Slowest relaxation of a stirred mixture of 3 species

N particles react by
2A ⇌ 2B, k = 4 forward, 9 back
A + B ⇌ 2B, k = 2 forward, 3 back
A + B ⇌ B + C, k = 1 forward, 3 back
A + C ⇌ 2B, k = 4 forward, 3 back
2B ⇌ B + C, k = 2 forward, 4 back
at rates k·nn′/N, or k·n(n − 1)/N for like reactants. Bound the master equation's least nonzero decay rate Δ, over all compositions, as N → ∞.

All bounds are rounded outwards (lower ones down, upper ones up). The percentage width comes from the printed bounds.

Write dp/dt = −Hp/N. Detailed balance holds at A:B:C = 3:2:1, so H is similar to a sum of positive terms hᵢⱼ, one for each pair of particles. Two particles: H = [[8,0,0,−18,0], [0,3,0,−6,−3], [0,0,4,−6,0], [−8,−2,−4,34,−4], [0,−1,0,−4,7]] on AA,AB,AC,BB,BC; and H = 0 on any other pair. So a pair term has norm at most 39.948.

Upper bounds. The fractions obey a′ = −8a² − 3ab − 4ac + 24b² + 3bc, b′ = 8a² + 2ab + 8ac − 29b² + 4bc, c′ = ab − 4ac + 5b² − 7bc. Near an equilibrium, linear observables are eigenfunctions up to an error of order 1/√N, so each nonzero eigenvalue x of the linearized dynamics is at least Δ. Among the species present, its matrix is minus the Jacobian. For absent species it is instead minus the rate matrix of one such particle in that background, which counts as lost when a reaction leaves two of them. For example, by composition A:B:C,
0:0:1 has [[4,0,0], [0,7,0], [0,0,0]], x(x − 4)(x − 7) = 0, so Δ ≤ 4.
3:2:1 has [[29,−45,3], [−30,53,−16], [1,−8,13]]/3, x(3x² − 95x + 374) = 0, so Δ ≤ (95 − √4537)/6 ≤ 4.608.

Lower bounds. H² sums products of pair terms that coincide (≥ 0), share one particle (T) or are disjoint (R ≥ 0). If T + tR ≥ κH for n particles and some fixed t, averaging over the n-subsets of N particles gives T + tR(n − 3)/(N − 3) ≥ κH(N − 2)/(n − 2). For large N the left side is at most H², so Δ ≥ κ/(n − 2). For n = 3, κ is the least generalized eigenvalue away from the zero mode. On the class of connected states on which H acts:
AAA,AAB,AAC,ABB,ABC,ACC,BBB,BBC,BCC: H = [[24,0,0,−18,0,0,0,0,0], [0,14,0,−6,−3,0,−54,0,0], [0,0,16,−6,0,0,0,−18,0], [−24,−4,−8,40,−4,0,−18,−6,0], [0,−2,0,−4,14,0,−18,−6,−6], [0,0,0,0,0,8,0,−6,0], [0,−8,0,−4,−4,0,102,−8,0], [0,0,−8,−2,−2,−8,−12,48,−8], [0,0,0,0,−1,0,0,−4,14]], T = [[384,0,0,−396,0,0,324,108,0], [0,402,0,42,90,0,−3834,342,18], [0,0,160,−72,0,0,324,−360,0], [−528,28,−96,804,14,48,−1566,−204,72], [0,60,0,14,176,0,−1152,−18,−108], [0,0,0,12,0,32,72,−108,0], [96,−568,96,−348,−256,64,7020,−836,88], [48,76,−160,−68,−6,−144,−1254,1160,−168], [0,2,0,12,−18,0,66,−84,98]], κ = 0.1319
So Δ ≥ 0.131.

Lower bounds on Δ as n grows. Knabe's version uses only the n-particle gap ε and the pair term's norm, and the other columns are κ/(n − 2):
n | largest matrix | gap ε of H ≥ | Knabe (ε − 39.948)/(n − 2) | t = 0 | t = 1 | t = 100 | seconds
3 | 9 | 6.673 | none | 0.131 | 0.131 | 0.131 | 0.02
4 | 14 | 9.77 | none | 0.587 | 1.03 | 2.60 | 0.02
5 | 20 | 13.26 | none | 0.871 | 1.67 | 3.51 | 0.03
7 | 35 | 21.29 | none | 1.23 | 2.55 | 3.949 | 0.03
10 | 65 | 33.66 | none | 1.54 | 3.13 | 3.982 | 0.04
15 | 135 | 53.7 | 1.05 | 1.78 | 3.44 | 3.989 | 0.09
25 | 350 | 93.68 | 2.33 | 1.94 | 3.67 | 3.9944 | 0.7

So 3.9944 ≤ Δ ≤ 4, a width of 0.14% of the upper bound. A worst state (uncertified) at n = 25, t = 100 has mean composition 4:≈0:96%, against 0:0:100% for the best equilibrium above.